A particle in a convex heptagon

The vertices are A(0, 0), B(1, 0), C(6, 2), D(7, 3), E(7, 4), F(3, 4) and G(0, 1). Bound the lowest eigenvalue λ of the continuum −∇² with hard walls.

Bounds are rounded outwards (lower ones down, upper ones up), and mean energies are rounded up. Gaps and errors come from the printed bounds.

Each side has a linear function d that vanishes on it, and a point's distance from it is d/|∇d|.

side | function | length | value at (7/2, 5/2) | length/distance
AB | d₁ = y | 1 | 5/2 | 2/5
BC | d₂ = 5y + 2 − 2x | √29 | 15/2 | 58/15
CD | d₃ = y + 4 − x | √2 | 3 | 2/3
DE | d₄ = 7 − x | 1 | 7/2 | 2/7
EF | d₅ = 4 − y | 4 | 3/2 | 8/3
FG | d₆ = x + 1 − y | 3√2 | 2 | 3
GA | d₇ = x | 1 | 7/2 | 2/7

The area is S = 16, the perimeter P = 18.042, and the last column adds up to Q = 11.171. As d₂ + 3d₅ + 2d₆ = 16, the inradius is R ≤ 16/(√29 + 3 + 2√2) ≤ 1.427. With j = 2.4048255… the first zero of J₀, the classical inequalities for convex regions give:

name | inequality | bound
Hersch | λ ≥ (π/2R)² | 1.211
Makai | λ ≥ (πP/4S)² | 0.7843
Faber–Krahn | λ ≥ πj²/S | 1.135
Pólya–Szegő | λ ≤ j²Q/2S | 2.019
Pólya | λ ≤ (πP/2S)² | 3.138

Next, |∇ψ|² = (∂yψ)² + (∂xψ)². The longest chords in these directions are (16/5)×(0, 1) (between F and (3, 4/5)) and 5×(1, 0) (between D and (2, 3)). On a chord t×v, the squared derivative along v costs at least π²/t², so λ ≥ π²(25/256 + 1/25) ≥ 1.358.

Barta's bound is the infimum of −∇²φ/φ for a positive φ. With φ = d₁^0.1 d₂^0.9 d₃^0.1 d₄^0.8 d₅^0.6 d₆^0.5 d₇^0.6 that ratio is

0.09/d₁² + 2.61/d₂² + 0.18/d₃² + 0.16/d₄² + 0.24/d₅² + 0.5/d₆² + 0.24/d₇² − 0.9/(d₁d₂) − 0.02/(d₁d₃) + 0.12/(d₁d₅) + 0.1/(d₁d₆) − 1.26/(d₂d₃) − 2.88/(d₂d₄) + 5.4/(d₂d₅) + 6.3/(d₂d₆) + 2.16/(d₂d₇) − 0.16/(d₃d₄) + 0.12/(d₃d₅) + 0.2/(d₃d₆) + 0.12/(d₃d₇) + 0.8/(d₄d₆) + 0.96/(d₄d₇) − 0.6/(d₅d₆) − 0.6/(d₆d₇).

Exact Bernstein coefficients on 26 triangles show it to be at least 1.12. At (3.6, 2.5), where d = (2.5, 7.3, 2.9, 3.4, 1.5, 2.1, 3.6), it is 1.123. This bound is below Hersch's.

Crouzeix–Raviart elements prove λ₂ ≥ 2.84, so Temple's bound is mean − variance/(2.84 − mean). The trial states are d₁d₂d₃d₄d₅d₆d₇ times a polynomial. The mean energy and variance below belong to the polynomial that is best for Temple, and Rayleigh's upper bound has its own.

degree | terms | mean | variance | Temple | Rayleigh | gap/Rayleigh | time
0 | 1 | 1.988 | 1.86 | no bound | 1.988 | – | 10 ms
1 | 3 | 1.919 | 1.364 | 0.438 | 1.896 | 77% | 10 ms
2 | 6 | 1.830 | 0.727 | 1.110 | 1.808 | 39% | 20 ms
4 | 15 | 1.8995 | 0.357 | 1.519 | 1.793 | 15% | 30 ms
6 | 28 | 1.915 | 0.298 | 1.592 | 1.789 | 11% | 50 ms
8 | 45 | 1.908 | 0.253 | 1.636 | 1.78717 | 8.5% | 80 ms

Lehmann–Goerisch with 786 quintic finite-element functions gives 1.786177 ≤ λ ≤ 1.786186. Measured from the latter, Temple's error at degree 8 is about 150 times Rayleigh's. At B, with 158.2°, ψ grows as r^1.14, but these polynomials as r².